Weighted clusters for the spin-1/2 Heisenberg model in a field on the star lattice with centred triangles, J = (1, 1, 1), h = 1.2

Spins 1/2 sit on the infinite star lattice with centred triangles. Its 2D cell has eight sites (A1 to A6, B1, B2), and A6(0,−1) is A6 shifted by (0,−1) cells. Each cell's 15 bonds form three symmetry classes:
class 1, J₁ = 1: A1–A2, A1–A3, A2–A3, A4–A5, A4–A6, A5–A6 (making triangles)
class 2, J₂ = 1: A1–A6(0,−1), A2–A4, A3–A5(−1,0) (making dimers)
class 3, J₃ = 1: A1–B1, A2–B1, A3–B1, A4–B2, A5–B2, A6–B2 (spokes, making three-arm stars)
H = Σ J Sᵢ·Sⱼ − h Σ Sᶻᵢ counts each bond once, with h = 1.2 and ħ = 1. Bound the ground-state energy per site, e.

Bounds are rounded outwards (lower ones down, upper ones up), and the levels in the term-by-term sum down. Gaps and percentages come from the printed numbers.

Let c₁, c₂, c₃ be the means of ⟨S·S⟩ over each class and m(A), m(B) those of ⟨Sᶻ⟩ over each letter's sites. Then e = 0.75 c₁ + 0.375 c₂ + 0.75 c₃ − 0.9 m(A) − 0.3 m(B). Let each bond take the field 0.3 |J| from an A site and 0.4 |J| from a B site. One bond splits by its total Sᶻ, with levels −0.75, 0.25, −0.05, 0.55 in classes 1 and 2; −0.25 ± √0.2525, −0.1, 0.6 in class 3. Term by term, e ≥ −(9/8) × 0.75 − (3/4) × 0.7525 > −1.4082.

Any state bounds e from above. These repeat a unit along the given cell vectors, perhaps with commuting or disjoint gates on top, so that interval arithmetic can evaluate them on the infinite lattice.
optimized unit | repeated by | e ≤
eight unentangled spins | (1,0) (0,1) | −0.3742
eight spins with 15 commuting gates exp(−iθSᶻSᶻ), one a bond, in local axes | (1,0) (0,1) | −0.4835
one 16-site cluster | (1,0) (1,−2) | −0.4964
one 16-site cluster joined by three 4-site gates | (1,0) (1,−2) | −0.5238

For Anderson's cluster bound, spread one cell's total couplings, 6 for c₁, 3 for c₂, 6 for c₃, −7.2 for m(A) and −2.4 for m(B), over the matching terms in a cluster, to make an operator W. Averaged over its symmetry copies, ⟨W⟩ = 8e in the ground state, so e ≥ λ/8 for its lowest eigenvalue λ. The weights can be tuned, and other terms added with weights that cancel over equivalent places, since neither changes that average. These are six of 47 clusters tried with tuned weights, each the best trade-off of bound and simplicity in its size range, except IV, picked as a weaker contrast:
I, A1 with three of its four neighbours and two further sites: A1, B1, A2, A3, A4, A5(−1,0)
II, a class-2 bond with its six neighbours: A1, A6(0,−1), B1, B2(0,−1), A2, A3, A4(0,−1), A5(0,−1)
III, A1 with its four neighbours and five further sites: A1, B1, A6(0,−1), B2(0,−1), A2, A3, A4(0,−1), A5(0,−1), A4, A5(−1,0)
IV, B1 with its three neighbours and six further sites: B1, A1, A2, A3, A4, A5(−1,0), A6(0,−1), B2, B2(−1,0), B2(0,−1)
V, a class-2 bond with its six neighbours and four further sites: A1, A6(0,−1), B1, B2(0,−1), A2, A3, A4(0,−1), A5(0,−1), A4, A2(0,−1), A5(−1,0), A3(1,−1)
VI, A1 with its four neighbours and nine further sites: A1, B1, A6(0,−1), B2(0,−1), A2, A3, A4(0,−1), A5(0,−1), A4, A5(−1,0), B2, B2(−1,0), A2(0,−1), A3(1,−1)

The table has certified lower bounds on e, with the number of free weights in brackets. The gap is from a row's best bound to the best trial state's energy, relative to that energy's magnitude, 0.5238.
cluster | sites | bonds by class | equal weights | tuned weights | added pair terms | added three-site terms | gap | seconds
I | 6 | 3+2+3 | −0.6745 | −0.5726 (4) | −0.5715 (10) | −0.5672 (24) | 8.3% | 0.3
II | 8 | 6+1+6 | −0.6289 | −0.5636 (3) | −0.5636 (7) | −0.5628 (12) | 7.4% | 0.9
III | 10 | 6+3+6 | −0.6083 | −0.5552 (12) | −0.5532 (40) | −0.5494 (150) | 4.9% | 12
IV | 10 | 3+3+6 | −0.6332 | −0.5664 (3) | −0.5642 (7) | −0.5551 (15) | 6.0% | 2
V | 12 | 6+5+6 | −0.6408 | −0.5512 (5) | −0.5500 (19) | −0.5453 (65) | 4.1% | 12
VI | 14 | 6+5+8 | −0.6216 | −0.5512 (16) | −0.5492 (78) | not run | 4.8% | 67
On V, tuned weights close 77% of the gap from −0.6408, added pair terms 1.0% and added three-site terms 4.0%. The 12 sites of V beat the 14 of VI by 0.0039.

Number the sites of V from 1 to 12. Each row's terms share its weight evenly.
for | terms | equal weight | mean in a ground state of that W | tuned weight
c₁ | 1–5, 1–6, 2–7, 2–8 | 4 | −0.439 | 4.6
c₁ | 5–6, 7–8 | 2 | 0.179 | 1.4
c₂ | 1–2 | 0.6 | −0.062 | 1.87
c₂ | 5–9, 6–11, 7–10, 8–12 | 2.4 | −0.378 | 1.13
c₃ | 1–3, 2–4 | 2 | 0.221 | 2.57
c₃ | 3–5, 3–6, 4–7, 4–8 | 4 | −0.359 | 3.43
m(A) | 1, 2 | −1.44 | 0.209 | −3.16
m(A) | 5, 6, 7, 8 | −2.88 | −0.206 | −3.29
m(A) | 9, 10, 11, 12 | −2.88 | 0.419 | −0.75
m(B) | 3, 4 | −2.4 | 0.364 | −2.4
Equal weights let m(A) be −0.206 on site 5 but 0.419 on the equivalent site 9. Tuning gives these two terms the weights −0.82 and −0.19, and both means become 0.057 in a mixture of the tuned W's lowest states. For total Sᶻ = 0, 1, 2, 3, 4, W's lowest levels are −4.0517, −4.4091, −4.4110, −4.3890, −4.1665, and no other sector goes below the least of them. With these rounded weights, interval Cholesky factorization proves W ≥ −4.4111, so e ≥ −0.5514. The table's −0.5512 comes from a separate certificate, with the weights tuned to seven decimals.

That optimum still tells apart operators that the lattice makes equivalent. Added terms equalize the set below, the best of up to four tried, using one of the 14 further free weights.
added terms | mean beforehand | weight
SˣSˣ + SʸSʸ on 1–4, 2–3 | 0.072 | −0.45
SˣSˣ + SʸSʸ on 3–9, 3–11, 4–10, 4–12 | 0.087 | 0.45
The ten earlier weights are now 4.6, 1.4, 1.82, 1.18, 2.32, 3.68, −2.93, −3.52, −0.75, −2.4. With this rounding, W ≥ −4.4061, so e ≥ −0.5508, a gain of 0.0006. The table's −0.5500 comes from a separate certificate, with all 19 free weights tuned to seven decimals.

The best lower bound is the table's entry for V with added three-site terms, whose certificate isn't printed. So −0.5453 ≤ e ≤ −0.5238, which is 0.1496 to 0.1711 below the unentangled state's −0.3742. Diagonalizing 16 sites with periods (1,0) (1,−2) gives an uncertified −0.5447.
uncertified mean | optimum of cluster V | best trial state | difference × coefficient in e
c₁ | −0.1504 | −0.1209 | 0.0221
c₂ | −0.5305 | −0.5192 | 0.0042
c₃ | −0.0877 | −0.0774 | 0.0077
m(A) | 0.0542 | 0.0659 | −0.0105
m(B) | 0.3967 | 0.4036 | −0.0021
The last column adds up to 0.0214, which differs from cluster V's gap of 0.0215 owing to rounding.

Retuning cluster V, without added terms, at other values of h gives these bounds, beside some of its uncertified means:
h | e ≥ | m(A) | m(B)
0.45 | −0.4678 | 0.03 | 0.17
0.7 | −0.4889 | 0.03 | 0.33
0.95 | −0.5179 | 0.04 | 0.37
1.45 | −0.5897 | 0.09 | 0.42
1.7 | −0.6379 | 0.14 | 0.45
2.2 | −0.7588 | 0.21 | 0.49
Used as a trial state at another h, the original ground state has energy e + (−0.75 m(A) − 0.25 m(B))(h − 1.2), which can't be below that row's bound. Since e ≤ −0.5238, h = 1.7 gives 0.75 m(A) + 0.25 m(B) ≤ (−0.6379 + 0.5238)/(−0.5) ≤ 0.229 and h = 0.45 gives 0.75 m(A) + 0.25 m(B) ≥ (−0.4678 + 0.5238)/0.75 ≥ 0.074.